Weighted clusters for the spin-1/2 Heisenberg model on a bond-depleted dice lattice, J = (1, 1, 1)

Spins 1/2 sit on an infinite dice lattice with 1/4 of its bonds removed. Its 2D cell has twelve sites (A, B1 to B3, C1, C2, D1 to D6), and C2(0,1) is C2 shifted by (0,1) cells. Each cell's 18 bonds form three symmetry classes:
class 1, J₁ = 1: B1–C1, B1–C2(0,1), B2–C1, B2–C2, B3–C1(1,−1), B3–C2 (making a connected net)
class 2, J₂ = 1: A–D1, A–D2, A–D3, A–D4, A–D5, A–D6 (making six-arm stars)
class 3, J₃ = 1: B1–D1, B1–D2, B2–D3(−1,0), B2–D5(−1,0), B3–D4, B3–D6 (making three-site paths)
H = Σ J Sᵢ·Sⱼ counts each bond once, with ħ = 1. Bound the ground-state energy per site, e.

Bounds are rounded outwards (lower ones down, upper ones up). Gaps and percentages come from the printed numbers.

Let c₁, c₂, c₃ be the means of ⟨S·S⟩ over each class. Then e = 0.5 c₁ + 0.5 c₂ + 0.5 c₃. Adding angular momenta shows 2c₁ + 2c₃ ≥ −3/2 on a four-arm star (B1, C1, D1, D2, C2(0,1)) and 6c₂ ≥ −2 on a six-arm star (A, D1, D2, D3, D4, D5, D6). Multiplying by 0.25 and 1/12 and summing gives e ≥ −0.5417.

Any state bounds e from above. These repeat a unit along the given cell vectors, perhaps with commuting or disjoint gates on top, so that interval arithmetic can evaluate them on the infinite lattice.
optimized unit | repeated by | e ≤
twelve unentangled spins | (1,0) (0,1) | −0.375 + 10⁻⁶
twelve spins with 18 commuting gates exp(−iθSᶻSᶻ), one a bond, in local axes | (1,0) (0,1) | −0.4994
one 14-site and one 10-site cluster | (1,0) (1,−2) | −0.4881
one 14-site and one 10-site cluster joined by three 4-site gates | (1,0) (1,−2) | −0.5104

For Anderson's cluster bound, spread one cell's total couplings, 6 for c₁, 6 for c₂ and 6 for c₃, over the matching terms in a cluster, to make an operator W. Averaged over its symmetry copies, ⟨W⟩ = 12e in the ground state, so e ≥ λ/12 for its lowest eigenvalue λ. The weights can be tuned, and other terms added with weights that cancel over equivalent places, since neither changes that average. These are five of 46 clusters tried with tuned weights, each the best trade-off of bound and simplicity in its size range, except V, picked as a weaker contrast:
I, B1 with its four neighbours and one further site: B1, D1, D2, A, C1, C2(0,1)
II, B1 with its four neighbours and three further sites: B1, D1, D2, A, C1, C2(0,1), D4, D5
III, D1 with its two neighbours and eight further sites: D1, A, B1, D2, D4, C1, D6, D5, C2(0,1), D3, B2
IV, D1 with its two neighbours and ten further sites: D1, A, B1, D2, D4, C1, D6, D5, C2(0,1), D3, B3, B2, B3(−1,1)
V, C1 with its three neighbours and nine further sites: C1, B1, B2, B3(−1,1), D1, D5(−1,0), D6(−1,1), D2, D3(−1,0), D4(−1,1), A, A(−1,0), A(−1,1)

The table has certified lower bounds on e, with the number of free weights in brackets. The gap is from a row's best bound to the best trial state's energy, relative to that energy's magnitude, 0.5104.
cluster | sites | bonds by class | equal weights | tuned weights | added pair terms | added four-site terms | gap | seconds
I | 6 | 2+2+2 | −0.6075 | none free | none free | none free | 19% | <0.1
II | 8 | 2+4+2 | −0.5550 | −0.5543 (1) | none free | none free | 8.6% | 0.1
III | 11 | 3+6+2 | −0.5802 | −0.5358 (8) | −0.5332 (31) | not run | 4.5% | 0.5
IV | 13 | 4+6+4 | −0.5781 | −0.5348 (11) | −0.5283 (43) | not run | 3.5% | 8
V | 13 | 3+6+6 | −0.6258 | −0.6258 (2) | −0.6258 (3) | not run | 23% | 0.7
On IV, tuned weights close 64% of the gap from −0.5781 and added pair terms 9.6%. The 11 sites of III beat the 13 of V by 0.0926.

Number the sites of III from 1 to 11. Each row's terms share its weight evenly.
for | terms | equal weight | mean in a ground state of that W | tuned weight
c₁ | 3–6 | 2 | −0.171 | 2.9
c₁ | 3–9 | 2 | −0.320 | 2.9
c₁ | 6–11 | 2 | −0.706 | 0.2
c₂ | 1–2 | 1 | −0.288 | 1.2
c₂ | 2–4 | 1 | −0.288 | 1.2
c₂ | 2–5 | 1 | −0.339 | 0.9
c₂ | 2–7 | 1 | −0.339 | 0.9
c₂ | 2–8 | 1 | −0.339 | 0.9
c₂ | 2–10 | 1 | −0.339 | 0.9
c₃ | 1–3 | 3 | −0.440 | 3
c₃ | 3–4 | 3 | −0.440 | 3
Equal weights let c₁ be −0.706 on 6–11 but −0.171 on the equivalent 3–6. Tuning gives these two terms the weights 0.20 and 2.9, and both means become −0.377 in a mixture of the tuned W's lowest states. For total Sᶻ = 1/2, 3/2, 5/2, 7/2, 9/2, W's lowest levels are −6.4301, −6.4301, −6.4301, −6.3154, −2.9693, and no other sector goes below the least of them. With these rounded weights, interval Cholesky factorization proves W ≥ −6.4301, so e ≥ −0.5359. The table's −0.5358 comes from a separate certificate, with the weights tuned to seven decimals.

That optimum still tells apart operators that the lattice makes equivalent. Added terms equalize the set below, the best of up to four tried, using five of the 23 further free weights.
added terms | mean beforehand | weight
S·S on 1–7 | 0.226 | −0.29
S·S on 1–8 | 0.226 | −0.28
S·S on 4–5 | 0.226 | −0.32
S·S on 4–10 | 0.226 | −0.3
S·S on 5–10 | 0.250 | 0.6
S·S on 7–8 | 0.250 | 0.59
The eleven earlier weights are now 2.95, 2.86, 0.19, 1.14, 1.14, 0.93, 0.93, 0.93, 0.93, 3, 3. With this rounding, W ≥ −6.4037, so e ≥ −0.5337, a gain of 0.0022. The table's −0.5332 comes from a separate certificate, with all 31 free weights tuned to seven decimals.

The best lower bound is the table's entry for IV with added pair terms, whose certificate isn't printed. So −0.5283 ≤ e ≤ −0.5104, which is 0.1354 to 0.1533 below the unentangled state's −0.375. Quantum Monte Carlo on 768 sites at temperature 1/40 gives an uncertified −0.5153 ± 0.0001, 73% of the way from the lower bound to the upper.
uncertified mean | optimum of cluster IV | best trial state | difference × coefficient in e
c₁ | −0.3572 | −0.3046 | 0.0263
c₂ | −0.3201 | −0.3180 | 0.0011
c₃ | −0.3794 | −0.3982 | −0.0094
The last column adds up to 0.0180, which differs from cluster IV's gap of 0.0179 owing to rounding.

Retuning cluster IV, without added terms, at other values of J₃ gives these bounds, beside its uncertified means:
J₃ | e ≥ | c₁ | c₂ | c₃
0.25 | −0.4089 | −0.41 | −0.33 | −0.30
0.5 | −0.4477 | −0.41 | −0.33 | −0.32
0.75 | −0.4896 | −0.39 | −0.33 | −0.35
1.25 | −0.5831 | −0.35 | −0.32 | −0.40
1.5 | −0.6341 | −0.32 | −0.32 | −0.42
2 | −0.7424 | −0.27 | −0.32 | −0.45
Used as a trial state at another J₃, the original ground state has energy e + (0.5 c₃)(J₃ − 1), which can't be below that row's bound. Since e ≤ −0.5104, J₃ = 2 gives c₃ ≥ (−0.7424 + 0.5104)/0.5 ≥ −0.464 and J₃ = 0.25 gives c₃ ≤ (−0.4089 + 0.5104)/(−0.375) ≤ −0.270.